Squares of differential operators for a quartic dispersion

(a) On the line, with p = −i d/dx, let H = p⁴ + 2x⁴ + 2x². Enclose E₀, the infimum of ⟨H⟩.
(b) As in (a), with H = p⁴ + 4x⁴ + 2x².

Bounds are rounded outwards (lower ones down, upper ones up). Gaps and percentages come from the rounded numbers as printed.

(a) H is real, so take ψ real. Products are reduced by parts: ∫fψψ′ = −½∫f′ψ², ∫fψ′ψ″ = −½∫f′ψ′² and ∫fψψ″ = ∫(½f″ψ² − fψ′²).

The squares
  ‖ψ″ + (3/4)ψ‖² = ⟨p⁴ − (3/2)p² + 9/16⟩
  2‖x²ψ − (3/8)ψ‖² = ⟨2x⁴ − (3/2)x² + 9/32⟩
  (3/2)‖ψ′ + (3/2)xψ‖² = ⟨(3/2)p² + (27/8)x² − 9/4⟩
  (1/8)‖xψ‖² = ⟨(1/8)x²⟩
add up to ⟨H − 45/32⟩, so E₀ ≥ 45/32 > 1.40.

Mixing xψ′ into the squares does better:
  ‖ψ″ + (7/5)x²ψ + (33/20)xψ′ + ψ‖² = ⟨p⁴ − (31/400)px²p − (73/20)p² + (49/25)x⁴ − (413/100)x² + 43/20⟩
  (1/25)‖x²ψ + xψ′ − (5/4)ψ‖² = ⟨(1/25)px²p + (1/25)x⁴ − (11/50)x² + 9/80⟩
  (3/80)‖xψ′‖² = ⟨(3/80)px²p⟩
  (73/20)‖ψ′ + (96/73)xψ‖² = ⟨(73/20)p² + (2304/365)x² − 24/5⟩
  (11/292)‖xψ‖² = ⟨(11/292)x²⟩
These add up to ⟨H − 203/80⟩, so E₀ ≥ 203/80 > 2.53.

The state e^(−2x²/3) has ⟨p⁴⟩ = 4/3, ⟨x⁴⟩ = 27/64 and ⟨x²⟩ = 3/8, so E₀ ≤ 4/3 + 27/32 + 3/4 = 281/96 < 2.93.

The state (1 + x²/2)e^(−x²) has ⟨p⁴⟩ = 105/83, ⟨x⁴⟩ = 537/1328 and ⟨x²⟩ = 127/332, so E₀ ≤ 105/83 + 537/664 + 127/166 = 1885/664 < 2.84.

So 2.53 ≤ E₀ ≤ 2.84, a gap of 11% of the height above the least value of H's Weyl symbol (2.79). Numerically (uncertified) E₀ ≈ 2.785. On the same scale the lower bounds 1.40 and 2.53 miss it by 50% and 9.1%, and the upper bounds 2.93 and 2.84 by 5.2% and 2.0%.

(b) The squares
  ‖ψ″ + ψ‖² = ⟨p⁴ − 2p² + 1⟩
  4‖x²ψ − (1/3)ψ‖² = ⟨4x⁴ − (8/3)x² + 4/9⟩
  2‖ψ′ + (3/2)xψ‖² = ⟨2p² + (9/2)x² − 3⟩
  (1/6)‖xψ‖² = ⟨(1/6)x²⟩
add up to ⟨H − 14/9⟩, so E₀ ≥ 14/9 > 1.55.

Mixing xψ′ into the squares does better:
  ‖ψ″ + 2x²ψ + 2xψ′ + ψ‖² = ⟨p⁴ − 4p² + 4x⁴ − 8x² + 3⟩
  4‖ψ′ + (25/16)xψ‖² = ⟨4p² + (625/64)x² − 25/4⟩
  (15/64)‖xψ‖² = ⟨(15/64)x²⟩
These add up to ⟨H − 13/4⟩, so E₀ ≥ 13/4 = 3.25.

The state e^(−3x²/4) has ⟨p⁴⟩ = 27/16, ⟨x⁴⟩ = 1/3 and ⟨x²⟩ = 1/3, so E₀ ≤ 27/16 + 4/3 + 2/3 = 59/16 < 3.69.

The state (1 − x²/6)e^(−x²/2) has ⟨p⁴⟩ = 235/164, ⟨x⁴⟩ = 59/164 and ⟨x²⟩ = 29/82, so E₀ ≤ 235/164 + 59/41 + 29/41 = 587/164 < 3.58.

So 3.25 ≤ E₀ ≤ 3.58, a gap of 9.5% of the height above the least value of H's Weyl symbol (3.49). Numerically (uncertified) E₀ ≈ 3.488. On the same scale the lower bounds 1.55 and 3.25 miss it by 56% and 6.8%, and the upper bounds 3.69 and 3.58 by 5.8% and 2.6%.